Five particles on a line with contact forces, of masses 1, 1, 1, 5 and 5

In the 1D continuum (ħ = 1), five particles with masses 1, 1, 1, 5 and 5 have
H = p₁²/2 + p₂²/2 + p₃²/2 + p₄²/10 + p₅²/10 − 2δ(x₁₂) − 2δ(x₁₃) − δ(x₁₄) − δ(x₁₅) − 2δ(x₂₃) − δ(x₂₄) − δ(x₂₅) − δ(x₃₄) − δ(x₃₅) − δ(x₄₅).
E is the bottom of the spectrum at zero total momentum, with no exchange symmetry imposed. Here xᵢⱼ = xᵢ − xⱼ.

Final and intermediate bounds are rounded outwards (lower ones down, upper ones up). Percentage gaps come from the printed bounds.

1. Pairs. If the momentum k is conjugate to a separation x, the lowest level of ak² − gδ(x) is −g²/(4a). A sum of such terms is at least the sum of their minima, and repulsions can be dropped. If each particle splits its kinetic energy equally among its pairs, they get a = 1/4, 1/4, 0.15, 0.15, 1/4, 0.15, 0.15, 0.15, 0.15, 0.05, and E ≥ −(3·4/(1/4) + 6/0.15 + 1/0.05)/4 = −27.

2. Local energy. The kinks of ψ = exp(−(1/6)(6|x₁₂| + 6|x₁₃| + 5|x₁₄| + 5|x₁₅| + 6|x₂₃| + 5|x₂₄| + 5|x₂₅| + 5|x₃₄| + 5|x₃₅| + 15|x₄₅|)) cancel every δ. With the particles in a given order, ψ decays along each gap at a rate that sums the coefficients across it. Let Q = Σ (change of rate at a particle)²/(its mass). With rates in units of 1/6, Hψ/ψ = −(1/72)Q. Up to symmetry, with relative multiplicities marked ×, the orders are
12345 (×2): rates 22, 32, 30, 30; Q = 22² + 10² + 2² + 30²/5 = 768
12435 (×2): rates 22, 32, 42, 30; Q = 22² + 10² + 10²/5 + 12² + 30²/5 = 928
12453 (×2): rates 22, 32, 42, 22; Q = 22² + 10² + 10²/5 + 20²/5 + 22² = 1168
14235 (×2): rates 22, 42, 42, 30; Q = 22² + 20²/5 + 12² + 30²/5 = 888
14253: rates 22, 42, 42, 22; Q = 22² + 20²/5 + 20²/5 + 22² = 1128
41235: rates 30, 42, 42, 30; Q = 30²/5 + 12² + 12² + 30²/5 = 648
By Barta's inequality the worst order, 12453, gives E ≥ −(1/72)·1168 = −146/9 ≥ −16.23.

3. The same ψ as a trial state. An order's weight is its relative multiplicity (1 unless marked) over the product of its rates:
Σ weights = 2/633600 + 2/887040 + 2/650496 + 2/1164240 + 1/853776 + 1/1587600 ≤ 0.000012005,
Σ weights·Q = 1536/633600 + 1856/887040 + 2336/650496 + 1776/1164240 + 1128/853776 + 648/1587600 ≥ 0.011362,
so E ≤ −(1/72)·0.011362/0.000012005 ≤ −13.14.

Result: −16.23 ≤ E ≤ −13.14. Relative to the trial state's total binding, 13.14, the gaps are 105% (equal shares) and 23.5% (local energy). Orders equivalent to 12453 hold 25.6% of ψ², and those equivalent to 12345, with the largest weight, hold 26.3%.

The same argument bounds each pair of fragments. Their largest Q add up to one of these values, each shown for one split:
2345 and 1: 16² + 15²/5 + 15²/5 + 16² = 602
1235 and 4: 17² + 5² + 5²/5 + 17² = 608
345 and 12: 10² + 10²/5 + 20²/5 + 6² + 6² = 272
123 and 45: 12² + 12² + 15²/5 + 15²/5 = 378
So the break-up threshold is at least −(1/72)·608 ≥ −8.45, and the cluster is bound by at least 4.69.

Second case. Five particles with masses 1, 1, 1, 5 and 5 have
H = p₁²/2 + p₂²/2 + p₃²/2 + p₄²/10 + p₅²/10 − 6δ(x₁₂) − 6δ(x₁₃) − 3δ(x₁₄) − 3δ(x₁₅) − 6δ(x₂₃) − 3δ(x₂₄) − 3δ(x₂₅) − 3δ(x₃₄) − 3δ(x₃₅) − δ(x₄₅).

1. Pairs. If each particle splits its kinetic energy equally among its pairs, they get a = 1/4, 1/4, 0.15, 0.15, 1/4, 0.15, 0.15, 0.15, 0.15, 0.05, and E ≥ −(3·36/(1/4) + 6·9/0.15 + 1/0.05)/4 = −203.

2. Local energy. The kinks of ψ = exp(−(1/2)(6|x₁₂| + 6|x₁₃| + 5|x₁₄| + 5|x₁₅| + 6|x₂₃| + 5|x₂₄| + 5|x₂₅| + 5|x₃₄| + 5|x₃₅| + 5|x₄₅|)) cancel every δ. With rates in units of 1/2, Hψ/ψ = −(1/8)Q. Up to symmetry, with relative multiplicities marked ×, the orders are
12345 (×2): rates 22, 32, 30, 20; Q = 22² + 10² + 2² + 10²/5 + 20²/5 = 688
12435 (×2): rates 22, 32, 32, 20; Q = 22² + 10² + 12² + 20²/5 = 808
12453 (×2): rates 22, 32, 32, 22; Q = 22² + 10² + 10²/5 + 22² = 1088
14235 (×2): rates 22, 32, 32, 20; Q = 22² + 10²/5 + 12² + 20²/5 = 728
14253: rates 22, 32, 32, 22; Q = 22² + 10²/5 + 10²/5 + 22² = 1008
41235: rates 20, 32, 32, 20; Q = 20²/5 + 12² + 12² + 20²/5 = 448
By Barta's inequality the worst order, 12453, gives E ≥ −(1/8)·1088 = −136.

3. The same ψ as a trial state.
Σ weights = 2/422400 + 2/450560 + 2/495616 + 2/450560 + 1/495616 + 1/409600 ≤ 0.000022108,
Σ weights·Q = 1376/422400 + 1616/450560 + 2176/495616 + 1456/450560 + 1008/495616 + 448/409600 ≥ 0.017593,
so E ≤ −(1/8)·0.017593/0.000022108 ≤ −99.4.

Result: −136 ≤ E ≤ −99.4. Relative to the trial state's total binding, 99.4, the gaps are 104% (equal shares) and 36.8% (local energy). Orders equivalent to 12453 hold 18.3% of ψ², and those equivalent to 12345, with the largest weight, hold 21.4%.

The same argument bounds each pair of fragments. Their largest Q add up to one of these values, each shown for one split:
2345 and 1: 16² + 5²/5 + 5²/5 + 16² = 522
1235 and 4: 17² + 5² + 5²/5 + 17² = 608
345 and 12: 10² + 10²/5 + 6² + 6² = 192
235 and 14: 11² + 11² + 5² + 5²/5 = 272
123 and 45: 12² + 12² + 5²/5 + 5²/5 = 298
So the break-up threshold is at least −(1/8)·608 = −76, and the cluster is bound by at least 23.4.